Relaxation rate of a birth–death process with stimulated and spontaneous emission

A count n = 0, 1, 2, … rises by one at rate b(n) = 0.1n(n − 1) + (n + 1) (pairwise autocatalysis + stimulated and spontaneous emission) and falls by one at rate d(n) = 0.25n(n + 2) (recombination with an excess partner). Bound the generator's gap Δ, with no cut-off on n.

Bounds are rounded outwards (lower ones down, upper ones up), and the constant B in Hardy's inequality is rounded up. Percentages come from the printed bounds.

For any observable f, the differences f(n+1) − f(n) decay under a tridiagonal matrix whose row n is −d(n), a(n) = b(n) + d(n+1), −b(n+1). Constants drop out, so its lowest level is Δ. A positive trial vector with successive ratios v(n) gives Chen's Barta-type bound Δ ≥ inf κ(n), κ = a(n) − d(n)/v(n−1) − b(n+1)v(n).
With v = 1, κ = 0.3n − 0.25, and runs −0.25, 0.05, 0.35, 0.65, 0.95, 1.25, …. Its least value is at n = 0, and gives no bound.

From π(n+1)/π(n) = b(n)/d(n+1), the equilibrium π runs 0.1362, 0.1816, 0.1816, 0.1550, 0.1188, 0.0842, 0.0561, 0.0356, 0.0217, 0.0128, 0.0074, 0.0041, 0.0023, …, with median 3. Hardy's inequality gives Δ ≥ 1/(4B), where B is the largest product of a tail's probability and the resistance Σ1/(πb) between it and the median. From the unrounded π, the largest on each side are 0.136 × 11.8 for n ≤ 0 and 0.227 × 2.76 for n ≥ 5. So Δ ≥ 1/(4 × 1.61) ≥ 0.155.

To force κ ≥ x, take p(n) = b(n+1)v(n) from the pivots p(n) = a(n) − x − b(n)d(n)/p(n−1):
n | b | d | a | p at x = 0.63, rounded down | at 0.64, up
0 | 1 | 0 | 1.75 | 1.12 | 1.11
1 | 2 | 0.75 | 4 | 2.03 | 2.009
2 | 3.2 | 2 | 6.95 | 3.167 | 3.125
3 | 4.6 | 3.75 | 10.6 | 4.523 | 4.44
4 | 6.2 | 6 | 14.95 | 6.095 | 5.932
5 | 8 | 8.75 | 20 | 7.885 | 7.56
6 | 10 | 12 | 25.75 | 9.901 | 9.237
7 | 12.2 | 15.75 | 32.2 | 12.16 | 10.76
8 | 14.6 | 20 | 39.35 | 14.7 | 11.58
9 | 17.2 | 24.75 | 47.2 | 17.61 | 9.799
10 | 20 | 30 | 55.75 | 21.04 | −6.12
11 | 23 | 35.75 | 65 | 25.28 | –
12 | 26.2 | 42 | 74.95 | 30.79 | –
13 | 29.6 | 48.75 | 85.6 | – | –
As p(12) ≥ b(13), continue with v = 1. Then κ(13 + j) − 0.63 ≥ 0.3j + 3.02 ≥ 0, so Δ ≥ 0.63. The pivot −6.12 shows that a finite block has a level at or below 0.64, so Δ ≤ 0.64.

The same two tests, with x optimized:
pivots kept | tail v | Δ ≥ | Δ ≤ | width over the best upper bound | seconds
3 | 1 | 0.151 | 0.980 | 131% | 0.02
6 | 1 | 0.521 | 0.723 | 32% | 0.02
9 | 1 | 0.616 | 0.654 | 6.0% | 0.02
13 | 1 | 0.63072 | 0.6339 | 0.50% | 0.02
16 | 1 | 0.63149 | 0.63194 | 0.071% | 0.02
19 | 1 | 0.631581 | 0.631636 | 0.0087% | 0.02
22 | 1 | 0.631590 | 0.631597 | 0.0011% | 0.02

So 0.631590 ≤ Δ ≤ 0.631597, a width of 0.0011% of the upper bound. Hardy reaches 25% of that bound. The test function n has ⟨b⟩/Var n ≈ 5.12/5.79, about 1.40 times that bound (uncertified).